Ground-state bootstrap of three planar rotors with ferromagnetic coupling

The angles φⱼ have period 2π, and nⱼ = −i ∂/∂φⱼ has no cut-off. H = n₁² + 2n₂² + n₃² + V, with
  V = 4 cos φ₁ + 4 cos φ₂ + 4 cos φ₃ − 4 cos(φ₁ − φ₃) − 4 cos(φ₁ − φ₂).
Bound the ground energy E₀ on both sides.

Bounds, including derived ones, are rounded outwards (lower ones down, upper ones up). Gaps and growth factors come from the printed numbers.

The ground state is invariant under (φ₁, φ₂, φ₃) → (−φ₁, −φ₂, −φ₃). For an angle θ, write i[H, θ] = 2κm with [θ, m] = i, and V′ = i[m, V]. The stationarity of m sin tθ is the recursion 2κt⟨m cos tθ m⟩ = ⟨V′ sin tθ⟩ − ½κt³⟨cos tθ⟩. For instance, at t = 1:
  θ = φ₁: κ = 1, m = n₁, V′ = −4 sin φ₁ + 4 sin(φ₁ − φ₃) + 4 sin(φ₁ − φ₂)
    ⟨m cos θ m⟩ = −1 − 0.25⟨cos φ₁⟩ + ⟨cos φ₂⟩ + ⟨cos φ₃⟩ + ⟨cos 2φ₁⟩ − ⟨cos(2φ₁ − φ₃)⟩ − ⟨cos(2φ₁ − φ₂)⟩
  θ = φ₁ − φ₃: κ = 2, m = 0.5n₁ − 0.5n₃, V′ = −2 sin φ₁ + 2 sin φ₃ + 4 sin(φ₁ − φ₃) + 2 sin(φ₁ − φ₂)
    ⟨m cos θ m⟩ = 0.5 − 0.25⟨cos φ₁⟩ − 0.25⟨cos φ₃⟩ − 0.25⟨cos(φ₁ − φ₃)⟩ + 0.25⟨cos(φ₂ − φ₃)⟩ + 0.25⟨cos(2φ₁ − φ₃)⟩ + 0.25⟨cos(φ₁ − 2φ₃)⟩ − 0.5⟨cos(2φ₁ − 2φ₃)⟩ − 0.25⟨cos(2φ₁ − φ₂ − φ₃)⟩
  θ = φ₁ − φ₂: κ = 3, m = (n₁ − 2n₂)/3, V′ = (−4 sin φ₁ + 8 sin φ₂ + 4 sin(φ₁ − φ₃) + 12 sin(φ₁ − φ₂))/3
    ⟨m cos θ m⟩ = (12 − 8⟨cos φ₁⟩ − 4⟨cos φ₂⟩ − 9⟨cos(φ₁ − φ₂)⟩ + 4⟨cos(φ₂ − φ₃)⟩ + 4⟨cos(2φ₁ − φ₂)⟩ + 8⟨cos(φ₁ − 2φ₂)⟩ − 4⟨cos(2φ₁ − φ₂ − φ₃)⟩ − 12⟨cos(2φ₁ − 2φ₂)⟩)/36

For a real periodic F, H is the local energy ε = (H exp F)/exp F plus a positive form in the operators ∂ⱼ − ∂ⱼF. Take
  F = −1.4 cos φ₁ − 0.9 cos φ₂ − 1.3 cos φ₃ + 0.5 cos(φ₁ − φ₃) + 0.4 cos(φ₁ − φ₂)
  ∂₁F = 1.4 sin φ₁ − 0.5 sin(φ₁ − φ₃) − 0.4 sin(φ₁ − φ₂)
  ∂₂F = 0.9 sin φ₂ + 0.4 sin(φ₁ − φ₂)
  ∂₃F = 1.3 sin φ₃ + 0.5 sin(φ₁ − φ₃)
  ε = −3.125 + 3.97 cos φ₁ + 2.76 cos φ₂ + 3.4 cos φ₃ + 0.98 cos 2φ₁ − 3 cos(φ₁ − φ₃) − 2.8 cos(φ₁ − φ₂) + 0.81 cos 2φ₂ − 0.2 cos(φ₂ − φ₃) + 0.845 cos 2φ₃ − 0.7 cos(2φ₁ − φ₃) − 0.56 cos(2φ₁ − φ₂) − 0.65 cos(φ₁ − 2φ₃) − 0.72 cos(φ₁ − 2φ₂) + 0.25 cos(2φ₁ − 2φ₃) + 0.2 cos(2φ₁ − φ₂ − φ₃) + 0.24 cos(2φ₁ − 2φ₂)
A sum of squares proves ε ≥ −14.05, so E₀ ≥ −14.05.

At level L, an operator O combines products of up to L of V's exponentials, and of up to L − 1 with one nⱼ. Every state has ⟨O†O⟩ ≥ 0, and the ground state is stationary and has ⟨O†[H, O]⟩ ≥ 0 too. The least and greatest ⟨H⟩ that they allow bound E₀, by exactly checked semidefinite duals. The gap is from the lower bound to the best trial energy, relative to the zero-point energy, E₀ − min V ≈ 6.70.

L | operators | lower, from ⟨O†O⟩ alone | lower | upper | gap | seconds
1 | 14 | −13.79 | −13.72 | none | 0.063 | 0.1
2 | 78 | −13.318 | −13.2993 | −12.05 | 6.1×10⁻⁴ | 14

Trial states give E₀ ≤ −13.11 (a product state) and E₀ ≤ −13.2952 (all |nⱼ| ≤ 9). With constraints left out at level 2:

restriction | lower | distance from the best trial energy grows by
no new operator uses φ₁ − φ₃ | −13.3004 | ×1.3
no new operator uses φ₁ − φ₂ | −13.3013 | ×1.5
no new operator uses φ₂ | −13.307 | ×2.9

The constraints bound other means too. The last two columns are uncertified.

mean of | certified at level 2, with ⟨H⟩ ≤ the trial energy | an optimum of ⟨O†O⟩ ≥ 0 at level 1 | product state
cos(φ₁ − φ₂) | [0.7614, 0.7639] | 0.77 | 0.73
cos(φ₁ − φ₃) | [0.8052, 0.8064] | 0.81 | 0.78
cos φ₁ | [−0.87819, −0.87735] | −0.88 | −0.89
cos φ₂ | [−0.8088, −0.8059] | −0.81 | −0.82

O = −0.9 sin φ₁ − 0.3 sin φ₂ − sin φ₃ has zero mean, ⟨O[H, O]⟩ ≤ 1.552 and ⟨O²⟩ ≥ 0.535, so E₁ − E₀ ≤ 2.901 (diagonalization gives 2.786). The harmonic approximation min V + ½Σω, with min V ≈ −20 and ω ≈ 3.02, 4.69, 6.40, gives −12.945, which is provably too high.